Weighted cluster bounds for the periodic Anderson model on the two-leg ladder with flux π at n = 4/3

Spin-½ electrons move on an infinite one-dimensional lattice with sites A and B in each cell. Each site i also has a second orbital, labelled i′. Each cell's bonds, with the far end's cell offset in brackets, are of two types:
  α: A–A(1), with t = 1; B–B(1), with t = −1
  β (rungs): A–B, with t = 0.7
Each site has three bonds.

  H = −Σ_bonds t T_ij + Σ_sites [U₂ d_i′ + ε′ n_i′ − v T_ii′],

with T_ij = Σ_σ (c†_iσ c_jσ + h.c.), n_i = n_i↑ + n_i↓ and d_i = n_i↑ n_i↓. Here U₂ = 2, ε′ = −1 and v = 1.5. There are n = 4/3 electrons per site, or 8/3 per cell, and e is the ground-state energy per site. How well do clusters of 2 to 4 sites, and stars, bound e from below?

Bounds are rounded outwards (lower ones down, upper ones up), and levels are rounded down unless marked “about”. Unless stated otherwise, gaps and percentages come from the printed numbers.

Single bonds. Sharing each site's terms equally among its bonds writes H − μ Σ (n_i + n_i′), with μ = −1.4, as a sum of two-site operators h.
  α, 2 per cell: h = −T_12 − 0.5(T_11′ + T_22′) + (2/3)(d_1′ + d_2′) + (2/15)(n_1′ + n_2′) + (7/15)(n_1 + n_2). With N = 0 to 8 electrons the lowest levels are 0, −0.2 − (1/6)√13 ≥ −0.8010, −1.5899, −1.5783, −1.3663, −0.6450, 0.2768, 2.6 − (1/6)√13 ≥ 1.9990 and 56/15.
  β, 1 per cell: h = −0.7 T_12 − 0.5(T_11′ + T_22′) + (2/3)(d_1′ + d_2′) + (2/15)(n_1′ + n_2′) + (7/15)(n_1 + n_2). The levels are 0, −0.05 − (1/60)√1021 ≥ −0.5826, −1.1411, −1.1469, −0.9559, −0.2135, 0.7255, 2.75 − (1/60)√1021 ≥ 2.2174 and 56/15.
A cell has ⟨Σ (n_i + n_i′)⟩ = 8/3, so e ≥ [2 × (−1.5899) − 1.1469 − 1.4 × 8/3]/2 ≥ −4.0301.

Stars. Give each site its own terms, with μ = −1.2, and half of each of its bonds. Its neighbours then enter through a single orbital 2, with hopping ½√(Σt²).
  Σt² = 2 × 1² + 0.7², so h = −√0.6225 T_12 − 1.5 T_11′ + 2 d_1′ + 0.2 n_1′ + 1.2 n_1, with lowest levels 0, −1.0989, −1.9564, −1.7698, −1.3677, 1.4527 and 4.8 for N = 0 to 6.
So e ≥ [2 × (−1.9564) − 1.2 × 8/3]/2 = −3.5564.

Upper bounds come from trial states. Uncorrelated sites, filled at random so as to minimize just the on-site terms, have energy about −2.5679. A Hartree–Fock state (local spins up to 0.15 per orbital, a net spin of 0.17 per site) gives e ≤ −3.2138. Matrix-product states of bond dimension 16, 40 and 100 give e ≤ −3.1614, −3.2177 and −3.2406. A gap is the distance from a lower bound to −3.2406, relative to the energy −2.5679 + 3.2406 = 0.6727 gained over the uncorrelated sites.

Anderson's clusters. Averaging a ground state over the lattice's symmetries keeps its energy and gives equivalent terms equal means. All sites are equivalent. Symmetries may change signs of c, so within a type a hopping on a bond of opposite t counts with a minus sign. So if a cluster operator h has the same total coefficient, for each type of term, as one cell of H − μ Σ (n_i + n_i′), then 2e − (8/3)μ = ⟨h⟩, which is at least the lowest level λ of h over all sectors of particle number and Sᶻ. Each bound has its own best μ, and a cluster's means refer to a mixture of the lowest states of h with the right density. The table gives the lower bound on e when each total is shared equally, and when the shares are optimized. Sites are named by position, so B1 is site B of cell 1.
row | sites | shape | bonds | largest sector | equal weights | optimized | gap | seconds
(a) | A0 B0 A1 | path | 1α 1β | 400 | −3.8518 | −3.7118 | 70% | 0.8
(b) | A0 B0 A1 B1 | 4-ring | 2α 2β | 4900 | −3.5972 | −3.5972 | 53% | 10
(c) | A0 A1 B1 A2 | star | 2α 1β | 4900 | −3.5477 | −3.4339 | 29% | 11
At equal size, optimized (c) beats (b) despite having fewer bonds.

Number the sites as listed, from 1. Row (a) has bonds α 13, β 12. In its certificate, at μ = −1.41, h is the sum over rows of the coefficient times the average of the operators.
operators | equal share | mean at equal shares (uncertified) | optimized coefficient, rounded
T_ii′, total −3:
  T_11′ | 1/3 | 0.86 | −1.52
  T_22′ | 1/3 | 1.51 | −0.03
  T_33′ | 1/3 | 1.04 | −1.45
d_i′, total 4:
  d_1′ | 1/3 | 0.01 | 2.36
  d_2′ | 1/3 | 0.10 | −0.06
  d_3′ | 1/3 | 0.02 | 1.7
n_i′, total 0.82:
  n_1′ | 1/3 | 0.25 | −0.02
  n_2′ | 1/3 | 0.81 | 0.04
  n_3′ | 1/3 | 0.49 | 0.8
n_i, total 2.82:
  n_1 | 1/3 | 0.84 | 1.33
  n_2 | 1/3 | 0.77 | 0.08
  n_3 | 1/3 | 0.84 | 1.41
The terms that leave no choice add −2 T_13 − 0.7 T_12.
With 0, 1, 2, … electrons the lowest levels are about 0.00, −1.83, −3.57, −3.670, −3.664, −3.661, −3.62, −3.46, −2.76, −0.47, 2.37, 6.79, 11.28. The proved minimum gives e ≥ [−3.6698 − 1.41 × 8/3]/2 = −3.7149. A separate certificate, not shown, has less rounded coefficients, and its own minimum over all particle numbers gives −3.7118. Equal weights let ⟨T_22′⟩ exceed ⟨T_11′⟩ by 0.65, and the optimum brings both to about 1.16.

Reweighting (a) gains 0.1400, or 23% of its gap at equal weights. By the unrounded bounds of separate runs, reweighting only n_i′ with n_i gives 61% of that gain, only T_ii′ gives 25% and only d_i′ gives 16%. Reweighting all but n_i′ with n_i gives 25%, all but T_ii′ gives 61% and all but d_i′ gives 87%.

The gap 0.4712 of (a) splits among the terms of H by the difference of their uncertified means (each T as on the first bond of its type):
term | coefficient per site | mean in the bound | in the best trial state | part of the gap
T_ii′ | −1.5 | 1.1622 | 1.2129 | −0.076
T_ij on α bonds | −1 | 1.2335 | 0.7130 | 0.521
T_ij on β bonds | −0.35 | 0.7569 | 0.5479 | 0.073
d_i′ | 2 | 0.0342 | 0.0439 | 0.019
n_i′ | −1 | 0.5384 | 0.6043 | −0.066

Result: −3.4339 ≤ e ≤ −3.2406, a gap of 29%. The lower bound comes from row (c), by a separate certificate that is not shown. The best mean-field energy found, −3.2138, is too high by 0.0268 to 0.2201.